Thermal correlation of the spin-½ transverse-field Ising model on the prismatic pentagonal lattice with two types of bond at T = 4

The infinite prismatic pentagonal lattice has sites A, B and C in each cell (x,y). With a bare letter meaning cell 0, the bonds of type 1 are the translates of A–B, A–B(−1,0) and C–C(1,0); those of type 2 are the translates of A–C(0,−1) and B–C. Each site has Pauli matrices X, Y, Z, and H is the sum of −XᵢXⱼ over bonds of type 1, (1/2) XᵢXⱼ over bonds of type 2 and −4 Zᵢ over sites. Bound ⟨X₁X₂⟩, where spin 1 is on A and spin 2 is on B, in any equilibrium state at temperature T = 4 that has all of H's symmetries.

Bounds are rounded outwards (lower ones down, upper ones up), unless marked "about". Gaps come from the printed numbers.

In equilibrium no local operator a can lower the free energy, which gives the energy–entropy balance ⟨a†[H,a]⟩/T ≥ ⟨a†a⟩ ln(⟨a†a⟩/⟨aa†⟩). The right side is convex, and so at least its tangent (1 + t)⟨a†a⟩ − c⟨aa†⟩ whenever c ≥ eᵗ.

Number the nearby sites 3 = B(−1,0), 4 = C(0,−1), 5 = A(1,0), 6 = C. Then [H, X₁] = −8iY₁ and [H, Z₁] = 2iY₁X₂ + 2iY₁X₃ − iY₁X₄, and so on. Symmetry, with complex conjugation, reduces the averages needed below to m₁ = ⟨X₁X₂⟩, m₂ = ⟨Y₁Y₂⟩, m₃ = ⟨Z₁Z₂⟩, m₄ = ⟨X₁X₄⟩, m₅ = ⟨X₂X₃⟩, m₆ = ⟨X₂X₄⟩, m₇ = ⟨Z₁X₂X₃⟩, m₈ = ⟨Z₁X₂X₄⟩ and m₉ = ⟨Z₁⟩. Each inequality is scaled to whole numbers.

For a lower bound:
a = X₁X₂ + Y₁Y₂ − Z₁Z₂ has ⟨a†a⟩ = 3 + 2m₁ + 2m₂ − 2m₃, ⟨aa†⟩ = 3 + 2m₁ + 2m₂ − 2m₃ and ⟨a†[H,a]⟩ = 8m₁ − 4m₄ + 8m₅ − 4m₆, and with t = 0, c = 1 gives 2m₁ − m₄ + 2m₅ − m₆ ≥ 0.
a = Z₂ − X₁X₂ − Y₁Y₂ + Z₁ has ⟨a†a⟩ = 4, ⟨aa†⟩ = 4 and ⟨a†[H,a]⟩ = 12m₁ − 4m₂ − 4m₄ + 8m₇ − 4m₈, and with t = 0, c = 1 gives 3m₁ − m₂ − m₄ + 2m₇ − m₈ ≥ 0.
a = Z₂ − iX₁Y₂ + iY₁X₂ − Z₁ has ⟨a†a⟩ = 4 − 4m₁ − 4m₂ − 4m₃, ⟨aa†⟩ = 4 + 4m₁ + 4m₂ − 4m₃ and ⟨a†[H,a]⟩ = −8 + 16m₁ + 8m₂ + 8m₃ − 4m₄ − 8m₅ + 4m₆, and with t = 1/2, c = 5/3 gives −4 + 50m₁ + 44m₂ + 4m₃ − 3m₄ − 6m₅ + 3m₆ ≥ 0.
a = X₂ + iY₂ + X₁ + iY₁ has ⟨a†a⟩ = 4 + 2m₁ + 2m₂ − 4m₉, ⟨aa†⟩ = 4 + 2m₁ + 2m₂ + 4m₉ and ⟨a†[H,a]⟩ = −32 − 8m₁ − 16m₂ − 4m₃ − 2m₄ + 4m₇ − 2m₈ + 36m₉, and with t = −2, c = 1/7 gives −48 + 4m₁ − 24m₂ − 14m₃ − 7m₄ + 14m₇ − 7m₈ + 78m₉ ≥ 0.
Stationarity, ⟨[H, X₁Y₂]⟩ = 0, gives 8m₁ − 8m₂ − 2m₇ + m₈ − 2m₉ = 0.
Added with weights 24, 30, 8, 1, 37, these make −80 + 838m₁ + 2m₂ + 18m₃ − 85m₄ + 4m₉ ≥ 0. As no m exceeds 1 in size, m₁ ≥ −29/838, about −0.035.

For an upper bound:
a = Z₂ + iX₁Y₂ − iY₁X₂ − Z₁ has ⟨a†a⟩ = 4 + 4m₁ + 4m₂ − 4m₃, ⟨aa†⟩ = 4 − 4m₁ − 4m₂ − 4m₃ and ⟨a†[H,a]⟩ = 8 + 16m₁ + 8m₂ − 8m₃ − 4m₄ + 8m₅ − 4m₆, and with t = 3/2, c = 9/2 gives 10 − 24m₁ − 26m₂ − 10m₃ − m₄ + 2m₅ − m₆ ≥ 0.
a = X₂ − iY₂ − Z₁X₂ + iZ₁Y₂ has ⟨a†a⟩ = 4 − 4m₃, ⟨aa†⟩ = 4 + 4m₃ − 8m₉ and ⟨a†[H,a]⟩ = 32 + 12m₁ + 4m₂ − 32m₃ − 4m₄, and with t = 2, c = 15/2 gives 26 + 3m₁ + m₂ + 34m₃ − m₄ − 60m₉ ≥ 0.
a = X₂ + iY₂ − X₁ − iY₁ has ⟨a†a⟩ = 4 − 2m₁ − 2m₂ − 4m₉, ⟨aa†⟩ = 4 − 2m₁ − 2m₂ + 4m₉ and ⟨a†[H,a]⟩ = −32 + 24m₁ + 16m₂ + 4m₃ − 2m₄ − 4m₇ + 2m₈ + 28m₉, and with t = −2, c = 1/7 gives −48 + 52m₁ + 24m₂ + 14m₃ − 7m₄ − 14m₇ + 7m₈ + 50m₉ ≥ 0.
Stationarity, ⟨[H, X₁Y₂]⟩ = 0, gives −8m₁ + 8m₂ + 2m₇ − m₈ + 2m₉ = 0.
Added with weights 18, 4, 3, 49, these make 140 − 656m₁ − 2m₃ − 43m₄ + 36m₅ − 18m₆ + 56m₇ − 28m₈ + 8m₉ ≥ 0. As no m exceeds 1 in size, m₁ ≤ 331/656, about 0.505.

Imposing this for every a on k connected sites, at 12 equally spaced t up to ±2.2, with stationarity and positive density matrices on k + 1 sites, is a semidefinite program. Gaps are relative to the last interval's midpoint, 0.159.
k | shapes of k sites | unknown averages | m₁ ≥ | m₁ ≤ | gap | time
1 | 2 | 11 | −0.171 | 0.870 | 655% | 0.1 s
2 | 3 | 55 | 0.079 | 0.248 | 106% | 0.3 s
3 | 5 | 405 | 0.125 | 0.193 | 43% | 8 s

At k = 3, the range is [−0.691, 0.691] without the balance inequalities, [0.114, 0.296] with only the negative t, [0.106, 0.208] with only the positive t, and [0.124, 0.200] with four t up to ±1.8. Leaving out stationarity gives [0.077, 0.261]. At other temperatures, with the t spaced to suit, it is [0.056, 0.066] at T = 16, [0.095, 0.126] at T = 8, [0.119, 0.203] at T = 2 and [0.115, 0.165] at T = 1.